Four bosons on a ring with a well

Four bosons (ħ = m = 1) move in the continuum on a ring of circumference 16, with −8 ≤ x ≤ 8, in the potential v(x) = −χ[−0.25, 0.25], where χ is 1 on its interval and 0 elsewhere. They have the softened dipolar repulsion w(r) = 0.5/(r² + 1)^(3/2) along the chord r = (16/π)|sin(πΔx/16)|. E is the lowest level without flux. What does a flux Φ of half a quantum do?

Bounds, including those on w and one-particle levels, are rounded outwards (lower ones down, upper ones up). Gaps come from the printed numbers.

The lowest one-particle levels are:
Φ | orbital | free wavenumber | energy to first order in v | certified at least
0 | 1 | 0 | 0 − 0.031 | −0.108
0 | 2, 3 | ±(1/8)π | 0.077 − 0.031 ± 0.031 | 0.033, 0.076
0 | 4, 5 | ±(1/4)π | 0.308 − 0.031 ± 0.030 | 0.255, 0.307
½ | 1, 2 | ±(1/16)π | 0.019 − 0.031 ± 0.031 | −0.108, 0.019
Dropping w gives E ≥ −4 × 0.108 = −0.432, and w ≥ w(16/π) ≥ 0.003 for each of six pairs raises that to −0.414.

A preliminary trial state gives E ≤ 0.07. Bazley's inequality w ≥ P[P(w + c)⁻¹P]⁻¹P − c holds for any projection P and shift c > 0. If P keeps the orbital products with energy under the cutoff 0.07 + 6c, all others stay at or above 0.07, and a finite matrix gives the bound. Projected singly, the pairs in the orbitals (1,1,1,1), even or odd under exchange, would trade means for harmonic means:
pair | number | ⟨w⟩ | 1/⟨1/(w + 0.05)⟩ − 0.05
(1,1) even | 6 | 0.184 | 0.082
First order is about −0.432 + 6 × 0.184 ≈ 0.672. The cutoff 0.37 keeps 32 states and gives −0.032. The best trial state's main configurations in the first eight orbitals have these uncertified weights.
orbitals | energy | in that matrix's lowest state | in the best trial state
(1,1,1,2) | −3 × 0.108 + 0.033 = −0.291 | 0.5795 | 0.4578
(1,1,2,2) | −2 × 0.108 + 2 × 0.033 = −0.150 | 0.2501 | 0.3505
(1,1,1,1) | −4 × 0.108 = −0.432 | 0.1180 | 0.0628
(1,1,3,3) | −2 × 0.108 + 2 × 0.076 = −0.064 | 0.0226 | 0.0397
(1,1,2,4) | −2 × 0.108 + 0.033 + 0.255 = 0.072 | 0.0165 | 0.0274
(1,2,3,3) | −0.108 + 0.033 + 2 × 0.076 = 0.077 | 0.0054 | 0.0207
(1,1,4,4) | −2 × 0.108 + 2 × 0.255 = 0.294 | 0.0023 | 0.0067
all others | – | 0.0056 | 0.0344

Rayleigh–Ritz gives upper bounds, and gaps are relative to w's effect, 0.488.
c | cutoff | states | lower | upper | gap | time
0.05 | 0.37 | 32 | −0.04 | 0.08 | 25% | 40 ms
0.15 | 0.97 | 99 | 0.021 | 0.063 | 8.6% | 50 ms
0.3 | 1.87 | 258 | 0.043 | 0.058 | 3.1% | 80 ms
0.7 | 4.27 | 1035 | 0.0533 | 0.0558 | 0.51% | 0.57 s
At the fixed cutoff 1.87, c = 0.015 gives 0.012, c = 0.15 gives 0.036, c = 0.3 gives 0.043 and c = 0.33 gives only the omitted states' 1.87 − 6 × 0.33 = −0.11. Altogether 0.0533 ≤ E ≤ 0.0558.

The same method encloses the other state.
state | bound without w | main orbitals and weight | lower | upper | minus E
lowest level at Φ = ½ | −0.432 | (1,1,2,2), 70% | 0.1168 | 0.1195 | [0.0610, 0.0662]
The flux raises the ground state by between 0.0610 and 0.0662.

Other repulsions give:
w | ground state at Φ = 0 | at Φ = ½ | shift
0.05/(r² + 1)^(3/2) | [−0.32948, −0.32879] | [−0.32306, −0.32233] | [0.00573, 0.00715]
0.125/(r² + 1)^(3/2) | [−0.2147, −0.2128] | [−0.1904, −0.1881] | [0.0224, 0.0266]
0.25/(r² + 1)^(3/2) | [−0.0968, −0.0934] | [−0.0421, −0.0383] | [0.0513, 0.0585]
0.75/(r² + 1)^(3/2) | [0.1592, 0.1656] | [0.2280, 0.2355] | [0.0624, 0.0763]